Choosing moments to bound the energy of a seven-site cluster with nine bonds in the Hubbard model

The seven sites have one orbital each, and the nine bonds are 1–2–3–4, 5–6, 1–3, 1–7, 2–4, 2–5 and 3–5. The Hamiltonian is H = −t Σ hᵢⱼ + U Σ nᵢ↑nᵢ↓, where hᵢⱼ = Σσ (c†ᵢσ cⱼσ + h.c.) hops along a bond. Here t = 1 and U = 8, so energies are in units of t.

E₀ is the lowest energy of this finite lattice model with four electrons. Which of 10 families of constraints raise a lower bound on it most?

Bounds are rounded outwards (lower ones down, upper ones up). Unless stated otherwise, gaps and percentages come from the printed numbers.

The one-electron levels are −3.092, −1, −0.599, 0.491, 1 (twice) and 2.200, so four free electrons close a shell below a gap of 0.401, at a total of −8.18. With the interaction, the best determinant found, with Sᶻ = 1, gives E₀ ≤ −5.2657, and a Lanczos vector of spin 1 over 441 determinants gives E₀ ≤ −6.2881. Their difference, 1.0224, serves as the correlation energy.

A ground state makes the matrix ⟨A†B⟩ positive semidefinite for A, B in any list of operators, and has ⟨A†(Σnᵢ − 4)⟩ = 0, so the least ⟨H⟩ under these conditions is a lower bound. The first list has 1, cᵢσ, nᵢ, nᵢ↑nᵢ↓, cᵢ↑cᵢ↓, the spins Sᵢ and their adjoints. Averaging over spin rotations and the four permutations of the sites that preserve H leaves 75 unknown moments, and the bound is −8.1836, which up to rounding is no better than dropping the interaction. No state has the optimal moments found. They make site 1 empty, single and double with probabilities p₀ = 0.208, p₁ = 0.792 and p₂ = 0.000, for which Cauchy–Schwarz limits √(⟨h₁₂⟩² + ⟨h₁₃⟩² + ⟨h₁₇⟩²) to √(8p₁)(√p₀ + √p₂) = 1.15, yet they have √(0.809² + 0.809² + 1.189²) = 1.65.

At site 1 the equations of motion are
  [c₁↑, H] = −c₂↑ − c₃↑ − c₇↑ + 8n₁↓c₁↑,
  [n₁↓c₁↑, H] = 8n₁↓c₁↑ − (n₁↓c₂↑ − S⁻₁c₂↓ + c†₂↓c₁↑c₁↓) − (n₁↓c₃↑ − S⁻₁c₃↓ + c†₃↓c₁↑c₁↓) − (n₁↓c₇↑ − S⁻₁c₇↓ + c†₇↓c₁↑c₁↓).
They suggest some of these 10 candidates, each taken together with adjoints, spin-rotated images and i ↔ j:
- Hubbard operators: nᵢ↓cᵢ↑ on the 7 sites
- bond hops: c†ᵢσ cⱼσ′ on the 9 bonds
- spin-dressed electrons: Sᶻᵢcⱼ↑ + S⁻ᵢcⱼ↓ on the 9 bonds
- charge-dressed electrons: nᵢcⱼ↑ on the 9 bonds
- pair-dressed holes: c†ⱼ↓cᵢ↑cᵢ↓ on the 9 bonds
- exchange operators: Sᵢ·Sⱼ on the 9 bonds
- distant pair dressings: c†ₖ↓cᵢ↑cᵢ↓ on the 7 pairs i, k two bonds apart
- distant hops: c†ᵢσ cₖσ′ on the 7 pairs i, k two bonds apart
- three-site operators: the spin-½ parts of c†cc, one factor per site, on the 13 connected triples
- stationarity conditions: ⟨[H, A†B]⟩ = 0, true of any eigenstate, for A and B of the form cᵢ↑ or nᵢ↓cᵢ↑

Each round tries every candidate left. The table gives the share of the remaining gap that it closes, and the best is kept. A row ends when its family is kept. We stop after six rounds. Figures for sets whose bounds aren't printed use unrounded values.

candidate | round 1 | round 2 | round 3 | round 4 | round 5 | round 6
Hubbard operators | 59% | 46%
bond hops | 60%
spin-dressed electrons | 0% | 18% | 60%
charge-dressed electrons | 3% | 20% | 42% | 25% | 40%
pair-dressed holes | 53% | 38% | 12% | 17% | 22% | 43%
exchange operators | 0% | 1% | 4% | 6% | 1% | 0%
distant pair dressings | 5% | 1% | 4% | 11% | 16% | 33%
distant hops | 0% | 45% | 31% | 8% | 4% | 3%
three-site operators | 1% | 25% | 36% | 40%
stationarity conditions | 0% | 0.2% | 13% | 2% | 6% | 9%

round | added | moments | largest block | seconds for the kept set | E₀ ≥ | gap/correlation energy
1 | bond hops | 160 | 15 | 0.09 | −7.0458 | 74%
2 | Hubbard operators | 180 | 15 | 0.05 | −6.6965 | 40%
3 | spin-dressed electrons | 253 | 15 | 0.08 | −6.4528 | 16%
4 | three-site operators | 801 | 36 | 1.1 | −6.3870 | 9.7%
5 | charge-dressed electrons | 901 | 43 | 1.4 | −6.3470 | 5.8%
6 | pair-dressed holes | 1028 | 50 | 2.1 | −6.3216 | 3.3%

The distant hops work together with the bond hops: they raise the bound by under 0.001 in round 1, but by 0.339 in round 2. Once the spin-dressed electrons are in, the gain from charge-dressed electrons falls from 0.171 to 0.041. Leaving one family out of the final set multiplies its gap by 1.02 (bond hops), 2.0 (Hubbard operators), 2.0 (spin-dressed electrons), 2.7 (three-site operators), 2.3 (charge-dressed electrons) and 1.76 (pair-dressed holes).

Here are some uncertified moments of the optima found, beside the symmetry-averaged trial state's. Some spin correlations are left out.

moment | round 1 | round 2 | round 6 | trial state
⟨n₁⟩ | 0.589 | 0.598 | 0.524 | 0.512
⟨n₂⟩ | 0.592 | 0.535 | 0.563 | 0.568
⟨n₄⟩ | 0.472 | 0.437 | 0.490 | 0.497
⟨n₆⟩ | 0.583 | 0.649 | 0.667 | 0.671
⟨n₁↑n₁↓⟩ | 0.009 | 0.011 | 0.012 | 0.012
⟨n₂↑n₂↓⟩ | 0.011 | 0.018 | 0.023 | 0.024
⟨n₄↑n₄↓⟩ | 0.004 | 0.006 | 0.009 | 0.009
⟨n₆↑n₆↓⟩ | 0.001 | 0.002 | 0.002 | 0.001
⟨h₁₂⟩ | 0.733 | 0.668 | 0.654 | 0.642
⟨h₁₇⟩ | 0.921 | 0.964 | 0.852 | 0.847
⟨h₂₃⟩ | 0.956 | 0.949 | 0.982 | 0.990
⟨h₂₄⟩ | 0.844 | 0.841 | 0.839 | 0.849
⟨S₁·S₂⟩ | – | – | −0.061 | −0.060
⟨S₁·S₇⟩ | – | – | −0.040 | −0.024
⟨S₂·S₃⟩ | – | – | −0.175 | −0.177
⟨S₂·S₄⟩ | – | – | −0.104 | −0.109

The mean occupations per one-electron orbital, each rounded on its own, are:

level | round 1 | round 2 | round 6 | trial state
−3.092 | 1.986 | 1.841 | 1.822 | 1.828
−1.000 | 1.478 | 1.243 | 1.153 | 0.972
−0.599 | 0.204 | 0.763 | 0.774 | 0.961
0.491 | 0.147 | 0.058 | 0.054 | 0.074
1.000 | 0.066 | 0.031 | 0.079 | 0.061
2.200 | 0.054 | 0.033 | 0.039 | 0.042

With the multipliers checked in interval arithmetic, the families kept give −6.3216 ≤ E₀ ≤ −6.2881. For other values of U, here is the bracket with the first list and Hubbard operators, and the share of it that one more family closes.

U | −8 | −2 | 1 | 2 | 4 | 16
E₀ ≤ | −18.483 | −9.859 | −7.654 | −7.278 | −6.790 | −5.882
E₀ ≥ | −19.060 | −10.127 | −7.787 | −7.591 | −7.338 | −6.880
bond hops | 9% | 19% | 37% | 44% | 46% | 50%
spin-dressed electrons | 22% | 50% | 83% | 80% | 77% | 78%
charge-dressed electrons | 43% | 50% | 70% | 65% | 63% | 69%
pair-dressed holes | 23% | 22% | 46% | 45% | 42% | 22%
exchange operators | 0% | 0% | 0% | 0% | 0% | 0%
distant pair dressings | 12% | 16% | 24% | 18% | 12% | 2%
distant hops | 0% | 0% | 0% | 0% | 0.2% | 0.2%
three-site operators | 18% | 26% | 36% | 36% | 35% | 37%
stationarity conditions | 3% | 2% | 11% | 17% | 24% | 22%